Glauber dynamics of the Blume–Capel model on the Lieb lattice

Every site of the Lieb lattice (each corner site has 4 neighbours; each edge site has 2 neighbours) has a spin +, 0 or −. A configuration's weight has a factor 3/2 per bond that is ++ or −− (its inverse if +−) and 2 per nonzero spin. At rate 1 each site is redrawn given the rest. Bound the generator's least nonzero decay rate Δ, for all large periodic systems whose sides are multiples of 6 cells.

All bounds and ranges are rounded outwards (lower limits down, upper ones up). The percentage width comes from the printed bounds.

Dobrushin's bound. A one-site difference between two coupled copies heals at rate 1. It spreads to a neighbour no faster than its influence, the total variation by which it changes that neighbour's law. So Δ ≥ 1 − Σ influence. Throughout, outside neighbours are treated as independent, even if shared or adjacent, which only adds cases. A site's law, as one neighbour (the partner) changes, with one row for each value of its odds, up to symmetry:
other neighbours | odds +:0:− without the partner | odds if the partner is +, 0, − | influence (decimals rounded up)
corner site:
+0− | 2:1:2 | 9:3:4, 2:1:2, 4:3:9 | 5/16
++− | 9:3:4 | 81:18:16, 9:3:4, 2:1:2 | 7/23
++0 | 81:18:16 | 729:108:64, 81:18:16, 9:3:4 | 0.2467
+++ | 729:108:64 | 6561:648:256, 729:108:64, 81:18:16 | 0.1746
edge site:
0 | 2:1:2 | 9:3:4, 2:1:2, 4:3:9 | 5/16
+ | 9:3:4 | 81:18:16, 9:3:4, 2:1:2 | 7/23
Here weighting corner and edge sites 17:12 multiplies each term by the neighbour's weight over the site's, and 1 − max((48/17)·5/16, (17/6)·5/16) gives Δ ≥ 11/96.

Pairs. Minus the generator is a sum H of projectors hₓ = 1 − (conditional average over site x), which commute unless adjacent, so H² ≥ H + Σ{h,h′} over bonds. Also {h,h′} ≥ −c(th + h′/t) for any t > 0, with c the two sites' maximal correlation given the rest. The largest distinct values:
their odds without each other | joint weights | c²
2:1:2, 2:1:2 | [[18,6,8], [6,3,6], [8,6,18]] | 25/256
So the largest c equals the largest influence, and this gains nothing on Dobrushin.

The coefficient of h may depend on the other sites, which h leaves alone. An exact check shows {h,h′} + ah + a′h′ ≥ 0 with these a, listed by the site's odds without its partner, for partner +, 0, −:
corner site: 729:108:64 → 0.2, 0.18, 0.06; 81:18:16 → 0.21, 0.16, 0.15; 9:3:4 → 0.25, 0.19, 0.2; 2:1:2 → 0.24, 0.2, 0.24; 4:3:9 → 0.2, 0.19, 0.25; 16:18:81 → 0.15, 0.16, 0.21; 64:108:729 → 0.06, 0.18, 0.2
edge site: 9:3:4 → 0.4, 0.36, 0.4; 2:1:2 → 0.45, 0.4, 0.45; 4:3:9 → 0.4, 0.36, 0.4
Over its bonds, a site's a add up, for example, to 0.15 + 0.19 + 2·0.24 = 0.82 amid ++0− (corner); 2·0.2 + 2·0.2 = 0.8 amid ++−− (corner); 2·0.24 + 0.19 + 0.15 = 0.82 amid +0−− (corner); 2·0.4 = 0.8 amid ++ (edge); 0.36 + 0.45 = 0.81 amid +0 (edge); 0.4 + 0.4 = 0.8 amid +− (edge); 0.45 + 0.36 = 0.81 amid 0− (edge). The largest possible sum is 0.82, so Δ ≥ 0.18.

Clusters. A semidefinite program shares the products in H² among the bonds and the connected sets of k sites, so that each set's Σb{h,h′} + Σah is ≥ 0 for every boundary. Then Δ ≥ 1 − Σa, summed over the sets that contain a site.
k | shapes | boundary cases | Δ ≥ (each a constant) | Δ ≥ (each a depends on the neighbours) | unknowns in the latter | seconds
2 | 1 | 21 | 0.116 | 0.202 | 30 | 0.05
3 | 2 | 79 | 0.151 | 0.223 | 100 | 1
Without the positive products of non-neighbours, k = 3 gives 0.213.

Upper bound. Δ ≤ ⟨H²⟩/⟨H⟩ for any test function. Take Σεₓuₓ, with u = 1, 0, −1 on +, 0, − and ε of one sign, of size 3:2 on corner and edge sites. With dₓ = hₓuₓ, the ratio is 1 + 2Σ_bonds Re(ε*ε′)⟨dd′⟩/Σ_sites |ε|²⟨d²⟩. Each average lies between its extremes over all boundary conditions of a surrounding patch:
patch | ⟨d²⟩ corner | ⟨d²⟩ edge | ⟨dd′⟩ | Δ ≤
6 sites (0.02 s) | 0.518 to 0.591 | 0.634 to 0.696 | −0.169 to −0.147 | 0.352
10 sites (0.05 s) | 0.539 to 0.583 | 0.656 to 0.679 | −0.168 to −0.153 | 0.313
12 sites (0.2 s) | 0.546 to 0.58 | 0.658 to 0.677 | −0.167 to −0.156 | 0.296
Per cell, the last is 1 + (−48·0.156)/(9·0.58 + 8·0.677). So 0.223 ≤ Δ ≤ 0.296, a width of 25% of the upper bound.